What the relaxed density matrices get wrong

Example 1: dihydroxycarbene with its O1–C–O3–H5 dihedral at 30°, in 6-31G

Dihydroxycarbene (CH₂O₂, SMILES O[C]O, with its heavy atoms numbered from the left), turned about its C–O3 bond so that the dihedral O1–C–O3–H5 is 30° (from 0°). Its nuclei are fixed at these points, in Å:
O1 0.003 0.087 −1.103
C −0.042 −0.579 −0.002
O3 0.052 0.086 1.097
H4 0.108 1.071 −1.024
H5 −0.296 1.015 1.086
We keep 18 electrons in 28 localized RHF/6-31G orbitals, and freeze 6 core electrons. Filled in Hartree–Fock: 1 = sp(O1), 2 = p(O1), 3 = σ(O1–C), 4 = σ(O1–H4), 5 = sp(C), 6 = σ(C–O3), 7 = sp(O3), 8 = p(O3), 9 = σ(O3–H5). Empty: 10 = σ*(O1–C), 11 = σ*(O1–H4), 12 = p(C), 13 = σ*(C–O3), 14 = σ*(O3–H5). Outer (empty, and beyond the valence shells): 15–18 = s, px, py, pz on O1; 19–22 = s, px, py, pz on C; 23–26 = s, px, py, pz on O3; 27 = s on H4; 28 = s on H5.

H is the Hamiltonian in these orbitals, defined by its integrals rounded to doubles, and E₀ is its lowest singlet energy, in this finite basis and not the continuum. Energies are in millihartree, measured from the Hartree–Fock energy, rounded to −188.56831 hartree. Hartree–Fock means the solution that our iterations reach, which need not be the lowest. Bounds are proved, rounding errors included, and other numbers are only computed. The bounds are rounded outwards, and the windows between them come from the printed numbers. A solve can stop short of its optimum, usually by under 0.1 millihartree, so two solves of the same program can differ slightly.

A lower bound L comes from a semidefinite program that writes H − L as a sum of squares, plus terms that vanish at this electron number and spin. The P, Q and G conditions supply the squares O†O in which O is a sum of terms a_p a_q (P), of terms a†_p a†_q (Q), or of terms a†_p a_q and a constant (G). The T2′ condition supplies (C + u)†(C + u) + (C + v)(C + v)†, whose three-body parts cancel. Here C is a sum of cubic terms a†_p a_q a_r, and u and v are sums of single annihilators. We use the doublet part of T2′, in which C has spin ½ and is a sum of terms E_pq a_r, where E_pq = a†_p↑ a_q↑ + a†_p↓ a_q↓. The dual program minimizes the energy over one- and two-electron density matrices that give the vanishing terms a zero mean and no allowed square a negative one. No real state need have these relaxed density matrices. A square's mean is a quadratic form in its coefficients, so each condition says that this form's matrix has no negative eigenvalue. To write it, we normal-order the terms with respect to Hartree–Fock, and count distinct products of spin-orbital operators as orthonormal.

An upper bound comes from a trial state, for which we try two or more choices of orbitals and starting point, suggested by a rough solve with T2′, and keep the most promising. Apart from the bound, we compute the state's second-order perturbation correction, from a random sample of its terms if there are too many to sum. After the rough solve, each solve starts near the trial state's density matrices or from an earlier solution, so a relaxed value that hardly affects the lower bound can stay too close to the trial state's.

A selected-CI trial state of about 2 million determinants in localized orbitals gives E₀ ≤ −340.4, and second-order perturbation theory would lower its energy by 4.2. In the tables of lower bounds, each row adds its own conditions to P, Q and G. Some rows restrict the index triples pqr of C, but not u and v. Occupied means filled in Hartree–Fock, and outer orbitals are the empty ones beyond the valence shells. Before the bound comes the lowest eigenvalue of the added matrix at the relaxed density matrices of P, Q and G, in thousandths. A negative eigenvalue is a violation, and any above −0.05 is shown as 0.
conditions | T2′ triples | lowest eigenvalue | E₀ ≥ | window
(a) P, Q and G alone | 0 | – | −443.9 | 103.5
(b) T2′ with p occupied | 7056 | −32.7 | −392.9 | 52.5
(c) T2′ with no outer index | 2744 | −25.5 | −422.6 | 82.2
(d) T2′ in full | 21952 | −39.3 | −348.9 | 8.5

To see how each relaxation gets below the truth, we compare its density matrices with the trial state's, which are themselves only approximate. Write H as its Hartree–Fock energy plus the Fock operator and the repulsion, both normal-ordered with respect to Hartree–Fock. The class (pq|rs) holds the repulsion's terms that move one electron from q to p and another from s to r, and their adjoints, where f is a filled spin orbital and e an empty one. These are their means.
part of H | trial state | (a) | (b) | (c) | (d)
Fock operator | 385.8 | 585.3 | 537.4 | 551.9 | 423.1
(fe|fe), double excitations | −658.3 | −868.1 | −761.8 | −828.8 | −683.5
(fe|ef), exchange between a hole and a particle | 139.7 | 209.4 | 182.6 | 195.7 | 149.1
(ff|ee), attraction between a hole and a particle | −371.0 | −1102.9 | −691.7 | −873.3 | −418.7
(ff|ff), scattering of two holes | 100.9 | 414.1 | 213.9 | 307.1 | 114.1
(ee|ee), scattering of two particles | 95.3 | 391.7 | 208.3 | 290.1 | 108.5
(ff|fe), a hole making a particle–hole pair | −19.2 | −49.3 | −36.3 | −41.7 | −23.6
(ee|fe), a particle making a particle–hole pair | −13.5 | −24.1 | −45.3 | −23.5 | −18.0
total, before rounding | −340.4 | −443.8 | −392.8 | −422.5 | −348.9

The Fock operator charges for moving electrons. These are the changes in occupation from Hartree–Fock, in thousandths, for some of the orbitals.
orbital | trial state | (a) | (b) | (c) | (d)
1 sp(O1) | −21 | −35 | −34 | −32 | −24
2 p(O1) | −39 | −64 | −60 | −55 | −44
3 σ(O1–C) | −25 | −33 | −34 | −31 | −27
4 σ(O1–H4) | −29 | −39 | −39 | −36 | −32
5 sp(C) | −59 | −131 | −110 | −131 | −70
6 σ(C–O3) | −25 | −33 | −34 | −31 | −27
7 sp(O3) | −22 | −35 | −35 | −32 | −25
8 p(O3) | −35 | −61 | −55 | −54 | −39
10 σ*(O1–C) | 29 | 43 | 37 | 40 | 32
11 σ*(O1–H4) | 34 | 60 | 54 | 52 | 39
12 p(C) | 72 | 124 | 146 | 114 | 82
13 σ*(C–O3) | 29 | 43 | 36 | 40 | 32
14 σ*(O3–H5) | 32 | 58 | 53 | 50 | 37
15 outer s(O1) | 5.2 | 8.1 | 6.5 | 8.0 | 5.6
16 outer px(O1) | 12 | 16 | 15 | 16 | 13
19 outer s(C) | 6 | 12 | 9 | 13 | 7
20 outer px(C) | 2.3 | 5.7 | 4.2 | 5.9 | 2.8
27 outer s(H4) | 2.7 | 7.5 | 6.1 | 7.3 | 3.6

Next we sort the amplitudes ⟨a†_a↑ a†_b↓ a_j↓ a_i↑⟩ of the double excitations by their size in the trial state. The entries are the sums of their squares, in thousandths.
size (leaving out those under 0.0003) | number | trial state | (a) | (b) | (c) | (d)
over 0.03 | 12 | 38.4 | 60.9 | 47.5 | 49.9 | 39.6
0.01 to 0.03 | 131 | 34.1 | 65.1 | 49.1 | 51.1 | 36.6
0.003 to 0.01 | 768 | 24.0 | 64.6 | 39.5 | 51.6 | 26.8
0.001 to 0.003 | 2304 | 7.25 | 36.9 | 14.9 | 26.3 | 9.05
0.0003 to 0.001 | 5211 | 1.78 | 18.7 | 5.58 | 14.6 | 2.54

Last, in each class, some of the single means that P, Q and G get most wrong. Each is of a†_p↑ a†_r↓ a_s↓ a_q↑, normal-ordered and in thousandths, and comes after its coefficient (pq|rs) in H.

Double excitations:
p,q,r,s | (pq|rs) | trial state | (a) | (b) | (c) | (d)
2,12,2,12: p(O1), p(C), p(O1), p(C) | 74 | −52.1 | −77.4 | −65.1 | −70.9 | −54.1
2,12,5,11: p(O1), p(C), sp(C), σ*(O1–H4) | 18 | −22.4 | −46.3 | −29.1 | −32.7 | −25.1
4,11,4,11: σ(O1–H4), σ*(O1–H4), σ(O1–H4), σ*(O1–H4) | 182 | −79.4 | −95.5 | −84.3 | −87.6 | −79.9
5,10,5,10: sp(C), σ*(O1–C), sp(C), σ*(O1–C) | 40 | −24.4 | −41.3 | −38.0 | −29.3 | −25.2
5,10,5,13: sp(C), σ*(O1–C), sp(C), σ*(C–O3) | 28 | −19.1 | −40.0 | −29.9 | −22.9 | −19.7
5,13,5,13: sp(C), σ*(C–O3), sp(C), σ*(C–O3) | 40 | −24.5 | −41.6 | −38.2 | −29.6 | −25.3
5,14,8,12: sp(C), σ*(O3–H5), p(O3), p(C) | 15 | −17.9 | −39.7 | −23.7 | −27.0 | −20.2
8,12,8,12: p(O3), p(C), p(O3), p(C) | 55 | −38.7 | −56.7 | −49.5 | −52.6 | −40.5
9,14,9,14: σ(O3–H5), σ*(O3–H5), σ(O3–H5), σ*(O3–H5) | 181 | −78.9 | −95.1 | −83.7 | −87.0 | −79.4

Exchange between a hole and a particle:
p,q,r,s | (pq|rs) | trial state | (a) | (b) | (c) | (d)
5,12,12,5: sp(C), p(C), p(C), sp(C) | 70 | 0.0 | −6.6 | −3.6 | −2.1 | −0.7
5,14,14,5: sp(C), σ*(O3–H5), σ*(O3–H5), sp(C) | 13 | 2.0 | 7.5 | 5.7 | 6.3 | 3.1

Attraction between a hole and a particle:
p,q,r,s | (pq|rs) | trial state | (a) | (b) | (c) | (d)
2,2,12,12: p(O1), p(O1), p(C), p(C) | 414 | −4.6 | −15.5 | −10.9 | −10.4 | −5.4
5,5,12,12: sp(C), sp(C), p(C), p(C) | 523 | −14.0 | −37.4 | −32.3 | −28.8 | −16.5

Scattering of two holes:
p,q,r,s | (pq|rs) | trial state | (a) | (b) | (c) | (d)
2,2,5,5: p(O1), p(O1), sp(C), sp(C) | 331 | 1.8 | 17.9 | 8.1 | 12.4 | 2.9
5,5,5,5: sp(C), sp(C), sp(C), sp(C) | 660 | 18.6 | 32.1 | 28.9 | 26.0 | 19.4
5,5,7,7: sp(C), sp(C), sp(O3), sp(O3) | 298 | 0.9 | 9.6 | 4.6 | 8.4 | 1.5
5,5,8,8: sp(C), sp(C), p(O3), p(O3) | 325 | 1.4 | 16.7 | 7.4 | 12.0 | 2.5

Scattering of two particles:
p,q,r,s | (pq|rs) | trial state | (a) | (b) | (c) | (d)
11,11,11,11: σ*(O1–H4), σ*(O1–H4), σ*(O1–H4), σ*(O1–H4) | 666 | 8.7 | 16.1 | 12.3 | 12.3 | 9.2
11,11,12,12: σ*(O1–H4), σ*(O1–H4), p(C), p(C) | 317 | 1.9 | 14.6 | 7.3 | 6.9 | 2.9
12,12,12,12: p(C), p(C), p(C), p(C) | 567 | 18.1 | 35.1 | 29.2 | 29.3 | 19.4
12,12,14,14: p(C), p(C), σ*(O3–H5), σ*(O3–H5) | 311 | 1.6 | 13.7 | 6.8 | 6.5 | 2.6

A hole making a particle–hole pair:
p,q,r,s | (pq|rs) | trial state | (a) | (b) | (c) | (d)
2,12,5,5: p(O1), p(C), sp(C), sp(C) | 68 | −1.3 | −6.6 | −2.4 | −5.1 | −2.0
5,5,5,11: sp(C), sp(C), sp(C), σ*(O1–H4) | 62 | −1.0 | −5.7 | −3.9 | −4.3 | −1.6
5,5,5,14: sp(C), sp(C), sp(C), σ*(O3–H5) | 59 | −0.9 | −5.8 | −3.9 | −4.4 | −1.5

A particle making a particle–hole pair:
p,q,r,s | (pq|rs) | trial state | (a) | (b) | (c) | (d)
3,12,12,10: σ(O1–C), p(C), p(C), σ*(O1–C) | −17 | 0.8 | 3.6 | 4.4 | 1.8 | 1.0
5,12,11,12: sp(C), p(C), σ*(O1–H4), p(C) | 8 | 3.0 | 6.6 | 4.1 | 5.2 | 3.8
5,12,14,12: sp(C), p(C), σ*(O3–H5), p(C) | 8 | 2.9 | 6.4 | 4.4 | 5.3 | 3.7

With P, Q and G alone, 16 of the 27 errors here that have a nonzero coefficient lower the energy. Over whole classes, that relaxation's errors are 199.5 in the Fock operator, −209.8 in the double excitations, 69.7 in the exchange, −731.9 + 313.2 + 296.4 = −122.3 in the attraction and scattering together, and −30.1 − 10.6 = −40.7 in the last two classes.

Example 2: oxirene with its C1–O bond stretched to 1.70 Å, in 6-31G

The definitions and methods carry over from above, with every symbol now referring to this example.

Oxirene (C₂H₂O, SMILES C1=CO1, with its heavy atoms numbered from the left), with its C1–O bond stretched from 1.46 to 1.70 Å. Its nuclei are fixed at these points, in Å:
C1 0.023 0.168 0.9
C2 −0.009 −0.672 −0.07
O −0.012 0.469 −0.773
H4 0.047 0.969 1.579
H5 −0.028 −1.694 −0.374
We keep 16 electrons in 28 localized RHF/6-31G orbitals, and freeze 6 core electrons. Filled in Hartree–Fock: 1 = σ(C1–C2), 2 = π(C1–C2), 3 = p(C1) + p(O), 4 = σ(C1–H4), 5 = σ(C2–O), 6 = σ(C2–H5), 7 = s(O), 8 = p(O). Empty: 9 = σ*(C1–C2), 10 = π*(C1–C2), 11 = σ*(C1–O), 12 = σ*(C1–H4), 13 = σ*(C2–O), 14 = σ*(C2–H5). Outer (empty, and beyond the valence shells): 15–18 = s, px, py, pz on C1; 19–22 = s, px, py, pz on C2; 23–26 = s, px, py, pz on O; 27 = s on H4; 28 = s on H5.

Energies are in millihartree, measured from the Hartree–Fock energy, rounded to −151.49866 hartree.

A selected-CI trial state of about 2 million determinants in localized orbitals gives E₀ ≤ −341.0, and second-order perturbation theory would lower its energy by 3.0.
conditions | T2′ triples | lowest eigenvalue | E₀ ≥ | window
(a) P, Q and G alone | 0 | – | −444.6 | 103.6
(b) T2′ with q and r occupied | 1792 | −23.4 | −419.3 | 78.3
(c) T2′ with no outer index | 2744 | −30.6 | −414.6 | 73.6
(d) T2′ in full | 21952 | −40.7 | −348.3 | 7.3

part of H | trial state | (a) | (b) | (c) | (d)
Fock operator | 404.0 | 591.9 | 601.4 | 546.4 | 436.1
(fe|fe), double excitations | −648.2 | −852.2 | −779.9 | −797.6 | −667.4
(fe|ef), exchange between a hole and a particle | 159.2 | 233.8 | 228.2 | 211.3 | 166.4
(ff|ee), attraction between a hole and a particle | −458.2 | −1203.7 | −1128.2 | −885.4 | −503.4
(ff|ff), scattering of two holes | 122.4 | 436.7 | 391.3 | 295.2 | 135.1
(ee|ee), scattering of two particles | 125.8 | 433.3 | 395.7 | 290.8 | 138.5
(ff|fe), a hole making a particle–hole pair | −15.9 | −36.0 | −41.3 | −30.5 | −19.0
(ee|fe), a particle making a particle–hole pair | −30.2 | −48.4 | −86.5 | −44.9 | −34.6
total, before rounding | −341.0 | −444.5 | −419.2 | −414.6 | −348.2

These are the changes in occupation from Hartree–Fock, in thousandths, for some of the orbitals.
orbital | trial state | (a) | (b) | (c) | (d)
1 σ(C1–C2) | −32 | −45 | −39 | −40 | −35
2 π(C1–C2) | −102 | −157 | −188 | −145 | −110
3 p(C1) + p(O) | −88 | −110 | −106 | −103 | −94
4 σ(C1–H4) | −29 | −42 | −38 | −36 | −32
5 σ(C2–O) | −46 | −54 | −51 | −51 | −49
7 s(O) | −21 | −30 | −27 | −28 | −23
8 p(O) | −33 | −92 | −129 | −82 | −39
9 σ*(C1–C2) | 27 | 41 | 45 | 34 | 30
10 π*(C1–C2) | 105 | 149 | 168 | 134 | 115
11 σ*(C1–O) | 95 | 141 | 154 | 125 | 103
12 σ*(C1–H4) | 22 | 36 | 38 | 27 | 23
13 σ*(C2–O) | 35 | 53 | 60 | 47 | 38
14 σ*(C2–H5) | 23 | 38 | 38 | 29 | 25
15 outer s(C1) | 3.7 | 7.1 | 7.3 | 8.0 | 4.2
16 outer px(C1) | 6 | 10 | 9 | 11 | 7
23 outer s(O) | 8 | 12 | 11 | 12 | 8
24 outer px(O) | 16 | 20 | 19 | 20 | 16
27 outer s(H4) | 2.5 | 4.6 | 4.3 | 5.3 | 2.8

Next we sort the amplitudes ⟨a†_a↑ a†_b↓ a_j↓ a_i↑⟩ of the double excitations by their size in the trial state.
size (leaving out those under 0.0003) | number | trial state | (a) | (b) | (c) | (d)
over 0.03 | 16 | 72.4 | 102 | 94.0 | 85.0 | 74.5
0.01 to 0.03 | 146 | 41.2 | 90.6 | 71.6 | 61.7 | 44.4
0.003 to 0.01 | 785 | 22.9 | 66.7 | 45.9 | 48.6 | 25.4
0.001 to 0.003 | 1946 | 5.98 | 32.3 | 15.5 | 25.3 | 7.15
0.0003 to 0.001 | 3557 | 1.28 | 14.0 | 4.72 | 11.2 | 1.71

Last, in each class, some of the single means that P, Q and G get most wrong.

Double excitations:
p,q,r,s | (pq|rs) | trial state | (a) | (b) | (c) | (d)
1,11,4,11: σ(C1–C2), σ*(C1–O), σ(C1–H4), σ*(C1–O) | 20 | −10.6 | −32.7 | −24.2 | −14.1 | −11.3
2,11,2,11: π(C1–C2), σ*(C1–O), π(C1–C2), σ*(C1–O) | 16 | −15.5 | −35.4 | −28.4 | −25.8 | −17.2
3,11,8,10: [p(C1) + p(O)], σ*(C1–O), p(O), π*(C1–C2) | −39 | 32.8 | 53.1 | 46.0 | 41.3 | 35.0
4,12,4,12: σ(C1–H4), σ*(C1–H4), σ(C1–H4), σ*(C1–H4) | 157 | −74.7 | −95.6 | −90.8 | −80.2 | −75.5
6,10,6,10: σ(C2–H5), π*(C1–C2), σ(C2–H5), π*(C1–C2) | 37 | −16.1 | −37.2 | −36.8 | −25.9 | −16.8
6,14,6,14: σ(C2–H5), σ*(C2–H5), σ(C2–H5), σ*(C2–H5) | 158 | −76.1 | −96.7 | −91.3 | −81.4 | −76.9

Exchange between a hole and a particle:
p,q,r,s | (pq|rs) | trial state | (a) | (b) | (c) | (d)
2,11,11,2: π(C1–C2), σ*(C1–O), σ*(C1–O), π(C1–C2) | 16 | −1.6 | −7.4 | −5.4 | −2.1 | −1.7
8,10,10,8: p(O), π*(C1–C2), π*(C1–C2), p(O) | 26 | 4.5 | 11.2 | 12.6 | 8.6 | 5.6

Attraction between a hole and a particle:
p,q,r,s | (pq|rs) | trial state | (a) | (b) | (c) | (d)
2,2,10,10: π(C1–C2), π(C1–C2), π*(C1–C2), π*(C1–C2) | 468 | −31.6 | −49.2 | −53.4 | −41.4 | −34.2
2,2,11,11: π(C1–C2), π(C1–C2), σ*(C1–O), σ*(C1–O) | 432 | −6.7 | −27.0 | −29.7 | −14.8 | −7.7
3,3,11,11: [p(C1) + p(O)], [p(C1) + p(O)], σ*(C1–O), σ*(C1–O) | 472 | −20.8 | −32.5 | −31.9 | −27.1 | −22.3
8,8,11,11: p(O), p(O), σ*(C1–O), σ*(C1–O) | 442 | −3.5 | −14.3 | −15.9 | −9.7 | −4.3

Scattering of two holes:
p,q,r,s | (pq|rs) | trial state | (a) | (b) | (c) | (d)
2,2,3,3: π(C1–C2), π(C1–C2), [p(C1) + p(O)], [p(C1) + p(O)] | 331 | 5.9 | 20.6 | 21.1 | 11.8 | 7.0
2,2,8,8: π(C1–C2), π(C1–C2), p(O), p(O) | 307 | 1.9 | 16.1 | 24.0 | 12.0 | 3.0

Scattering of two particles:
p,q,r,s | (pq|rs) | trial state | (a) | (b) | (c) | (d)
10,10,10,10: π*(C1–C2), π*(C1–C2), π*(C1–C2), π*(C1–C2) | 502 | 30.4 | 46.6 | 43.8 | 38.1 | 32.1
10,10,11,11: π*(C1–C2), π*(C1–C2), σ*(C1–O), σ*(C1–O) | 418 | 8.8 | 26.3 | 28.9 | 14.5 | 10.3
11,11,11,11: σ*(C1–O), σ*(C1–O), σ*(C1–O), σ*(C1–O) | 573 | 24.9 | 39.9 | 39.3 | 33.9 | 26.1
11,11,13,13: σ*(C1–O), σ*(C1–O), σ*(C2–O), σ*(C2–O) | 432 | 2.7 | 11.8 | 12.6 | 6.0 | 3.2

A hole making a particle–hole pair:
p,q,r,s | (pq|rs) | trial state | (a) | (b) | (c) | (d)
2,8,11,3: π(C1–C2), p(O), σ*(C1–O), [p(C1) + p(O)] | −3 | 0.9 | −3.9 | −7.5 | −2.1 | 0.7
3,11,8,8: [p(C1) + p(O)], σ*(C1–O), p(O), p(O) | −146 | 1.2 | 6.9 | 8.2 | 4.3 | 1.7
8,8,8,10: p(O), p(O), p(O), π*(C1–C2) | 90 | −1.2 | −5.9 | −6.7 | −4.0 | −1.8

A particle making a particle–hole pair:
p,q,r,s | (pq|rs) | trial state | (a) | (b) | (c) | (d)
2,11,11,10: π(C1–C2), σ*(C1–O), σ*(C1–O), π*(C1–C2) | 13 | −2.3 | −6.5 | −10.6 | −3.4 | −3.2
8,10,11,11: p(O), π*(C1–C2), σ*(C1–O), σ*(C1–O) | 10 | 3.6 | 7.3 | 8.0 | 3.6 | 3.8

With P, Q and G alone, 14 of the 23 errors here that have a nonzero coefficient lower the energy. Over whole classes, that relaxation's errors are 187.9 in the Fock operator, −204.0 in the double excitations, 74.6 in the exchange, −745.5 + 314.3 + 307.5 = −123.7 in the attraction and scattering together, and −20.1 − 18.2 = −38.3 in the last two classes.

Example 3: ZnOH⁻ (singlet), in 6-31G*

The definitions and methods carry over from above, with every symbol now referring to this example.

ZnOH⁻. Its nuclei are fixed at these points, in Å:
Zn 0.007 0.432 0
O −0.107 −1.374 0
H 0.643 −1.973 0
We keep 20 electrons in 40 localized RHF/6-31G* orbitals, and freeze 20 core electrons. Filled in Hartree–Fock: 1 = d(Zn), 2 = dxz(Zn), 3 = dxy(Zn), 4 = dyz(Zn), 5 = d′(Zn), 6 = s(Zn), 7 = σ(Zn–O), 8 = sp(O), 9 = pz(O), 10 = σ(O–H). Empty: 11 = p(Zn), 12 = pz(Zn), 13 = σ*(Zn–O), 14 = σ*(O–H). Outer (empty, and beyond the valence shells): 15–30 = s, px, py, pz, dxy, dyz, dz², dxz, dx²−y², f−3, f−2, f−1, f+0, f+1, f+2, f+3 on Zn; 31–39 = s, px, py, pz, dxy, dyz, dz², dxz, dx²−y² on O; 40 = s on H.

Energies are in millihartree, measured from the Hartree–Fock energy, rounded to −1852.91028 hartree.

The T1 condition supplies C†C + CC† with C a sum of terms a_p a_q a_r. For a singlet, T1 and T2′ each split by the spin of C, into a doublet and a quartet part. The quartet part of T2′ has no u or v, so it is plain T2.

A selected-CI trial state of about 2 million determinants in localized orbitals gives E₀ ≤ −435.5, and second-order perturbation theory would lower its energy by 5.9. In the tables of lower bounds, each row adds its own conditions to P, Q and G. T2′ there means its doublet part.
conditions | T2′ triples | lowest eigenvalue | E₀ ≥ | window
(a) P, Q and G alone | 0 | – | −540.6 | 105.1
(b) T1 | – | −13.6 | −525.4 | 89.9
(c) T2′ with no outer index | 2744 | −32.9 | −536.6 | 101.1
(d) T2′ in full | 64000 | −52.8 | −446.5 | 11.0

part of H | trial state | (a) | (b) | (c) | (d)
Fock operator | 438.9 | 626.4 | 607.9 | 618.4 | 482.2
(fe|fe), double excitations | −847.1 | −1064.8 | −1035.5 | −1058.8 | −880.8
(fe|ef), exchange between a hole and a particle | 152.3 | 212.5 | 205.1 | 209.7 | 163.3
(ff|ee), attraction between a hole and a particle | −336.2 | −943.8 | −920.5 | −892.6 | −388.2
(ff|ff), scattering of two holes | 97.8 | 351.0 | 367.3 | 328.7 | 113.4
(ee|ee), scattering of two particles | 85.9 | 344.7 | 321.2 | 321.1 | 100.8
(ff|fe), a hole making a particle–hole pair | −27.7 | −62.0 | −75.6 | −59.8 | −35.8
(ee|fe), a particle making a particle–hole pair | 0.5 | −4.5 | 5.9 | −3.5 | −1.4
total, before rounding | −435.6 | −540.5 | −524.2 | −536.8 | −446.4
A total can fall slightly below its proved lower bound, as the relaxed density matrices aren't fully converged.

These are the changes in occupation from Hartree–Fock, in thousandths, for some of the orbitals.
orbital | trial state | (a) | (b) | (c) | (d)
1 d(Zn) | −12 | −15 | −15 | −15 | −14
3 dxy(Zn) | −12 | −18 | −17 | −17 | −14
5 d′(Zn) | −15 | −23 | −21 | −22 | −17
6 s(Zn) | −89 | −154 | −156 | −155 | −106
7 σ(Zn–O) | −27 | −45 | −44 | −44 | −31
8 sp(O) | −32 | −60 | −57 | −56 | −38
9 pz(O) | −38 | −77 | −72 | −71 | −46
10 σ(O–H) | −33 | −42 | −41 | −41 | −36
11 p(Zn) | 43 | 76 | 73 | 70 | 52
12 pz(Zn) | 44 | 87 | 80 | 81 | 54
13 σ*(Zn–O) | 24 | 50 | 50 | 47 | 32
14 σ*(O–H) | 29 | 46 | 46 | 43 | 32
15 outer s(Zn) | 11 | 21 | 22 | 24 | 13
16 outer px(Zn) | 2.0 | 6.9 | 7.5 | 7.4 | 3.3
19 outer dxy(Zn) | 9 | 11 | 11 | 11 | 9
24 outer f−3(Zn) | 1.7 | 2.5 | 2.5 | 2.5 | 1.9
31 outer s(O) | 5.7 | 8.0 | 7.8 | 8.3 | 6.3
32 outer px(O) | 10 | 13 | 13 | 13 | 11
35 outer dxy(O) | 4.4 | 6.5 | 6.2 | 6.4 | 4.8
40 outer s(H) | 2.3 | 5.2 | 5.8 | 5.5 | 3.0

Next we sort the amplitudes ⟨a†_a↑ a†_b↓ a_j↓ a_i↑⟩ of the double excitations by their size in the trial state.
size (leaving out those under 0.0003) | number | trial state | (a) | (b) | (c) | (d)
over 0.03 | 6 | 39.8 | 61.8 | 54.2 | 51.7 | 42.4
0.01 to 0.03 | 127 | 36.6 | 62.8 | 56.8 | 60.2 | 39.3
0.003 to 0.01 | 762 | 21.6 | 55.7 | 49.6 | 53.7 | 25.4
0.001 to 0.003 | 1921 | 5.99 | 27.9 | 22.2 | 26.6 | 7.94
0.0003 to 0.001 | 4855 | 1.59 | 19.0 | 14.7 | 18.4 | 2.41

Last, in each class, some of the single means that P, Q and G get most wrong.

Double excitations:
p,q,r,s | (pq|rs) | trial state | (a) | (b) | (c) | (d)
6,11,6,11: s(Zn), p(Zn), s(Zn), p(Zn) | 54 | −122.1 | −145.2 | −138.9 | −133.9 | −126.7
6,12,6,12: s(Zn), pz(Zn), s(Zn), pz(Zn) | 53 | −111.2 | −140.0 | −128.7 | −123.2 | −114.5
6,13,6,13: s(Zn), σ*(Zn–O), s(Zn), σ*(Zn–O) | 35 | −46.0 | −79.3 | −70.5 | −61.9 | −50.1
8,11,8,11: sp(O), p(Zn), sp(O), p(Zn) | 18 | −14.2 | −31.7 | −24.2 | −28.8 | −17.1
8,11,9,12: sp(O), p(Zn), pz(O), pz(Zn) | −19 | 14.7 | 39.0 | 28.8 | 31.2 | 18.2
9,12,9,12: pz(O), pz(Zn), pz(O), pz(Zn) | 32 | −29.5 | −59.6 | −47.0 | −55.0 | −33.9
10,14,10,14: σ(O–H), σ*(O–H), σ(O–H), σ*(O–H) | 188 | −79.2 | −97.4 | −89.5 | −93.1 | −80.2

Exchange between a hole and a particle:
p,q,r,s | (pq|rs) | trial state | (a) | (b) | (c) | (d)
6,13,13,6: s(Zn), σ*(Zn–O), σ*(Zn–O), s(Zn) | 35 | 2.4 | 6.9 | 6.2 | 6.1 | 3.7
8,11,11,8: sp(O), p(Zn), p(Zn), sp(O) | 18 | 1.9 | 6.2 | 5.7 | 5.8 | 3.0
8,11,12,9: sp(O), p(Zn), pz(Zn), pz(O) | −19 | −3.0 | −10.9 | −9.7 | −9.5 | −4.4
9,12,12,9: pz(O), pz(Zn), pz(Zn), pz(O) | 32 | 4.1 | 12.5 | 12.3 | 12.5 | 6.4

Attraction between a hole and a particle:
p,q,r,s | (pq|rs) | trial state | (a) | (b) | (c) | (d)
6,6,11,11: s(Zn), s(Zn), p(Zn), p(Zn) | 259 | −16.8 | −29.0 | −27.9 | −26.1 | −19.3
6,6,12,12: s(Zn), s(Zn), pz(Zn), pz(Zn) | 258 | −14.3 | −29.6 | −26.7 | −26.0 | −16.7
6,6,14,14: s(Zn), s(Zn), σ*(O–H), σ*(O–H) | 169 | −0.8 | −11.4 | −11.0 | −7.0 | −1.2
9,9,12,12: pz(O), pz(O), pz(Zn), pz(Zn) | 256 | −2.2 | −14.4 | −9.7 | −8.1 | −2.9

Scattering of two holes:
p,q,r,s | (pq|rs) | trial state | (a) | (b) | (c) | (d)
6,6,6,6: s(Zn), s(Zn), s(Zn), s(Zn) | 287 | 36.9 | 57.5 | 59.2 | 56.7 | 41.2
6,6,9,9: s(Zn), s(Zn), pz(O), pz(O) | 193 | 1.1 | 24.9 | 18.0 | 16.4 | 2.5

Scattering of two particles:
p,q,r,s | (pq|rs) | trial state | (a) | (b) | (c) | (d)
11,11,11,11: p(Zn), p(Zn), p(Zn), p(Zn) | 278 | 16.8 | 27.0 | 24.6 | 22.9 | 18.7
12,12,12,12: pz(Zn), pz(Zn), pz(Zn), pz(Zn) | 277 | 14.9 | 28.0 | 23.4 | 22.3 | 16.4
12,13,12,13: pz(Zn), σ*(Zn–O), pz(Zn), σ*(Zn–O) | 21 | 6.0 | 12.9 | 10.3 | 9.5 | 6.7
13,13,13,13: σ*(Zn–O), σ*(Zn–O), σ*(Zn–O), σ*(Zn–O) | 294 | 4.0 | 12.2 | 11.7 | 8.7 | 5.0

A hole making a particle–hole pair:
p,q,r,s | (pq|rs) | trial state | (a) | (b) | (c) | (d)
6,6,6,13: s(Zn), s(Zn), s(Zn), σ*(Zn–O) | −18 | 1.9 | 8.0 | 6.7 | 5.4 | 2.7
6,8,6,11: s(Zn), sp(O), s(Zn), p(Zn) | −6 | −1.9 | −5.9 | −4.9 | −5.0 | −2.6
6,9,6,12: s(Zn), pz(O), s(Zn), pz(Zn) | 9 | 3.2 | 9.1 | 7.4 | 7.6 | 4.0
9,9,9,12: pz(O), pz(O), pz(O), pz(Zn) | −113 | 1.2 | 6.1 | 5.1 | 5.6 | 2.1

A particle making a particle–hole pair:
p,q,r,s | (pq|rs) | trial state | (a) | (b) | (c) | (d)
6,12,13,12: s(Zn), pz(Zn), σ*(Zn–O), pz(Zn) | 16 | −4.3 | −10.2 | −9.0 | −8.4 | −6.1
6,13,13,13: s(Zn), σ*(Zn–O), σ*(Zn–O), σ*(Zn–O) | 23 | −1.4 | −5.5 | −4.2 | −3.8 | −2.0
8,11,12,12: sp(O), p(Zn), pz(Zn), pz(Zn) | 1 | 0.3 | 4.0 | 1.9 | 2.2 | 0.6
9,12,12,12: pz(O), pz(Zn), pz(Zn), pz(Zn) | 2 | −1.4 | −7.2 | −4.6 | −5.5 | −2.3

With P, Q and G alone, 16 of the 29 errors here that have a nonzero coefficient lower the energy. Over whole classes, that relaxation's errors are 187.5 in the Fock operator, −217.7 in the double excitations, 60.2 in the exchange, −607.6 + 253.2 + 258.8 = −95.6 in the attraction and scattering together, and −34.3 − 5.0 = −39.3 in the last two classes.